A quantum dot of 23 unit cubes in three layers

Layer 1:
· · · A ·
· B C D ·
E F G H ·

Layer 2:
I J K L ·
M N O P Q
R S T U ·

Layer 3:
· V · W ·
· · · · ·
· · · · ·

Layers are stacked along z, with x to the right and y up the page. Bound the lowest eigenvalue λ of the continuum −∇² in the union of A to W, with ψ = 0 on its surface. Where is the coarse lower bound's slack?

Bounds are rounded outwards (lower ones down, upper ones up). Gaps come from the printed bounds.

Enlarging the dot lowers λ, so the enclosing 5×3×3 box gives λ ≥ π²(1/25 + 1/9 + 1/9) ≥ 2.588. The ball of the same volume 23, with a radius just under 1.7642, lies lower too (Faber–Krahn), so λ ≥ π²/1.7642² ≥ 3.171. Along a wall-to-wall chord of length ℓ, the kinetic energy is at least π²/ℓ² per unit probability. Summed over the axis-parallel chords through a point, 1/ℓ² is 1/16 + 1/9 + 1/9 = 41/144 in L; 1/25 + 1/9 + 1/4 = 361/900 in N, O and P; 1/16 + 1/9 + 1/4 = 61/144 in H, J, R, S, T and U; 1/9 + 1/9 + 1/4 = 17/36 in D; 1/16 + 1/4 + 1/4 = 9/16 in F and G; 1/9 + 1/4 + 1/4 = 11/18 in B and C; and no less in A, E, I, K, M, Q, V and W. So λ ≥ 41π²/144 ≥ 2.810.

A plane section, which costs at least its own lowest level (certified separately), can replace two of the chords. Each cube then pays for its section and for the chord normal to it.

normal | sections and their lower bounds | a cheapest cube | λ ≥
x | ADHLPUW 3.47; BFJNSV 4.66; CGKOT 4.69; EIMR 9.35; Q 19.73 | P: 3.47 + π²/25 | 3.86
y | EFGHRSTU 3.08; BCDMNOPQ 3.43; AIJKLVW 7.74 | H: 3.08 + π²/9 | 4.17
z | IJKLMNOPQRSTU 1.67; ABCDEFGH 3.41; V, W 19.73 | L: 1.67 + π²/9 | 2.76

The inscribed 3×2×2 box BCDFGHNOPSTU gives λ ≤ 11π²/18 ≤ 6.032. A better trial state mixes the normalized ground states of four boxes, each extended by zero: u₁ on BCDFGHNOPSTU (3×2×2, level 6.032), u₂ on IJKLMNOPRSTU (4×3×1, level 11.59), u₃ on EFGHRSTU (4×1×2, level 12.96) and u₄ on ADHLPU (1×3×2, level 13.44). Where they overlap, (∫uᵢuⱼ, ∫∇uᵢ·∇uⱼ) is (0.433, 1.82) for u₁u₂; (0.534, 2.97) for u₁u₃; (0.290, 1.36) for u₁u₄; (0.214, 0.899) for u₂u₃; (0.144, 0.603) for u₂u₄; (0.0859, 0.360) for u₃u₄. These are rounded to the safe side, and ψ = 20u₁ + 3u₂ + u₃ + u₄ has ∫ψ² ≥ 498.2398 and ∫|∇ψ|² ≤ 2944.842, so λ ≤ 5.911.

Hersch's method gives each shared face its own number p, and adds p∫ψ² over that face to the energy on one side and −p∫ψ² on the other, which changes nothing in total. Each cube then separates into intervals with these Robin coefficients at their ends (∞ at walls), and λ is at least the lowest cube's level. The table gives each interval's two coefficients and its ground state, with rounded constants and coordinates measured within the cube, and adds up the exact levels, each rounded down.

cube | x ends: ground state | y | z | level ≥
A | (∞, ∞): sin(πx) | (−2.2, ∞): sinh(2.14(1−y)) | (∞, −0.99): sin(0.173z) | 9.86 − 4.58 + 0.02 = 5.30
B | (∞, −0.33): sin(1.33x) | (0, ∞): cos(πy/2) | (∞, −0.61): sin(1.04z) | 1.76 + 2.46 + 1.08 = 5.30
C | (0.33, 0.23): cos(0.730x − 0.42) | (0.29, ∞): sin(1.74(1−y)) | (∞, −0.33): sin(1.33z) | 0.53 + 3.01 + 1.76 = 5.30
D | (−0.23, ∞): sin(1.41(1−x)) | (0.29, 2.2): sin(1.27(1−y) + 0.52) | (∞, −0.35): sin(1.31z) | 1.98 + 1.61 + 1.71 = 5.30
E | (∞, −2.29): sinh(2.24x) | (∞, ∞): sin(πy) | (∞, −0.84): sin(0.682z) | −5.02 + 9.86 + 0.46 = 5.30
F | (2.29, −0.43): sin(0.730x + 0.31) | (∞, 0): sin(πy/2) | (∞, −0.07): sin(1.52z) | 0.53 + 2.46 + 2.32 = 5.31
G | (0.43, 0.61): cos(0.975x − 0.42) | (∞, −0.29): sin(1.36y) | (∞, 0.02): sin(1.58z) | 0.95 + 1.85 + 2.50 = 5.30
H | (−0.61, ∞): sin(1.04(1−x)) | (∞, −0.29): sin(1.36y) | (∞, −0.04): sin(1.54z) | 1.08 + 1.85 + 2.38 = 5.31
I | (∞, −2.12): sinh(2.05x) | (−1.11, ∞): sinh(0.581(1−y)) | (∞, ∞): sin(πz) | −4.21 − 0.34 + 9.86 = 5.31
J | (2.12, 0.08): sin(1.15x + 0.50) | (−1.72, ∞): sinh(1.58(1−y)) | (∞, 3.8): sin(2.55z) | 1.31 − 2.50 + 6.50 = 5.31
K | (−0.08, −0.54): cosh(0.848x − 0.095) | (−2.04, ∞): sinh(1.96(1−y)) | (∞, ∞): sin(πz) | −0.72 − 3.85 + 9.86 = 5.29
L | (0.54, ∞): sin(1.85(1−x)) | (−1.3, ∞): sinh(0.978(1−y)) | (0.99, 3.8): sin(1.68(1−z) + 0.42) | 3.43 − 0.96 + 2.83 = 5.30
M | (∞, −2.2): sinh(2.14x) | (−0.51, 1.11): sin(0.168(1−y) + 0.15) | (∞, ∞): sin(πz) | −4.58 + 0.02 + 9.86 = 5.30
N | (2.2, −0.39): sin(0.765x + 0.33) | (0.08, 1.72): sin(1.08(1−y) + 0.56) | (0.61, ∞): sin(1.88(1−z)) | 0.58 + 1.17 + 3.54 = 5.29
O | (0.39, 0.43): cos(0.876x − 0.42) | (0.21, 2.04): sin(1.21(1−y) + 0.53) | (0.33, ∞): sin(1.76(1−z)) | 0.76 + 1.45 + 3.08 = 5.29
P | (−0.43, 3.8): sin(0.891(1−x) + 0.23) | (0.43, 1.3): cos(1.18y − 0.35) | (0.35, ∞): sin(1.77(1−z)) | 0.79 + 1.39 + 3.12 = 5.30
Q | (−3.8, ∞): sinh(3.80(1−x)) | (∞, ∞): sin(πy) | (∞, ∞): sin(πz) | −14.42 + 9.86 + 9.86 = 5.30
R | (∞, −1.58): sinh(1.40x) | (∞, 0.51): sin(1.84y) | (0.84, ∞): sin(1.97(1−z)) | −1.96 + 3.38 + 3.89 = 5.31
S | (1.58, −0.39): sin(0.638x + 0.38) | (∞, −0.08): sin(1.52y) | (0.07, ∞): sin(1.61(1−z)) | 0.40 + 2.30 + 2.60 = 5.30
T | (0.39, 0.55): cos(0.931x − 0.40) | (∞, −0.21): sin(1.42y) | (−0.02, ∞): sin(1.56(1−z)) | 0.86 + 2.02 + 2.42 = 5.30
U | (−0.55, ∞): sin(1.11(1−x)) | (∞, −0.43): sin(1.24y) | (0.04, ∞): sin(1.60(1−z)) | 1.23 + 1.52 + 2.54 = 5.29
V | (∞, ∞): sin(πx) | (∞, ∞): sin(πy) | (−3.8, ∞): sinh(3.80(1−z)) | 9.86 + 9.86 − 14.42 = 5.30
W | (∞, ∞): sin(πx) | (∞, ∞): sin(πy) | (−3.8, ∞): sinh(3.80(1−z)) | 9.86 + 9.86 − 14.42 = 5.30

Hence λ ≥ 5.29, set by K, N, O and U, which beats the planes' 4.17. Subdividing tightens this. Each row below uses the optimal p on its grid for the lower bound, and Rayleigh–Ritz with piecewise triquadratic functions for the upper one. Graded parts grow as 1:3:5 from both ends.

parts per side | numbers p | functions | lower | upper | gap/upper | time
1 | 37 | 79 | 5.31 | 5.67 | 6.3% | 10 ms
2 equal | 424 | 1007 | 5.40 | 5.59 | 3.4% | 80 ms
4 equal | 3904 | 9823 | 5.485 | 5.571 | 1.5% | 1.2 s
4 graded | 3904 | 9823 | 5.507 | 5.566 | 1.1% | 1.4 s
6 graded | 13752 | 35279 | 5.532 | 5.562 | 0.54% | 16 s

With undivided cubes, the best p makes all 23 levels equal, and their Lagrange multipliers act as probabilities. On the best trial state the 23 inequalities have a total slack of 5.562 − 5.31 ≈ 0.25. The shares, uncertified, are:

cube | multiplier | trial probability | slack
O | 17.3% | 17.1% | 25.0%
C | 13.2% | 13.5% | 4.8%
T | 10.2% | 12.2% | 0.2%
G | 10.4% | 11.7% | 0.8%
N | 8.4% | 7.2% | 18.0%
P | 7.5% | 6.9% | 12.2%
S | 5.4% | 5.7% | 2.4%
D | 5.7% | 5.4% | 9.3%
F | 5.1% | 5.0% | 5.2%
B | 5.1% | 5.0% | 3.6%
U | 3.3% | 4.0% | 0.4%
H | 3.2% | 3.8% | 0.1%
K | 1.3% | 0.7% | 3.6%
L | 1.2% | 0.6% | 4.0%
J | 0.8% | 0.3% | 3.7%
R | 0.5% | 0.3% | 1.6%
M | 0.4% | 0.2% | 1.2%
A | 0.4% | 0.2% | 1.6%
E | 0.3% | 0.1% | 1.1%
Q | 0.1% | 0.1% | 0.8%
the other three together | 0.2% | <0.1% | 0.4%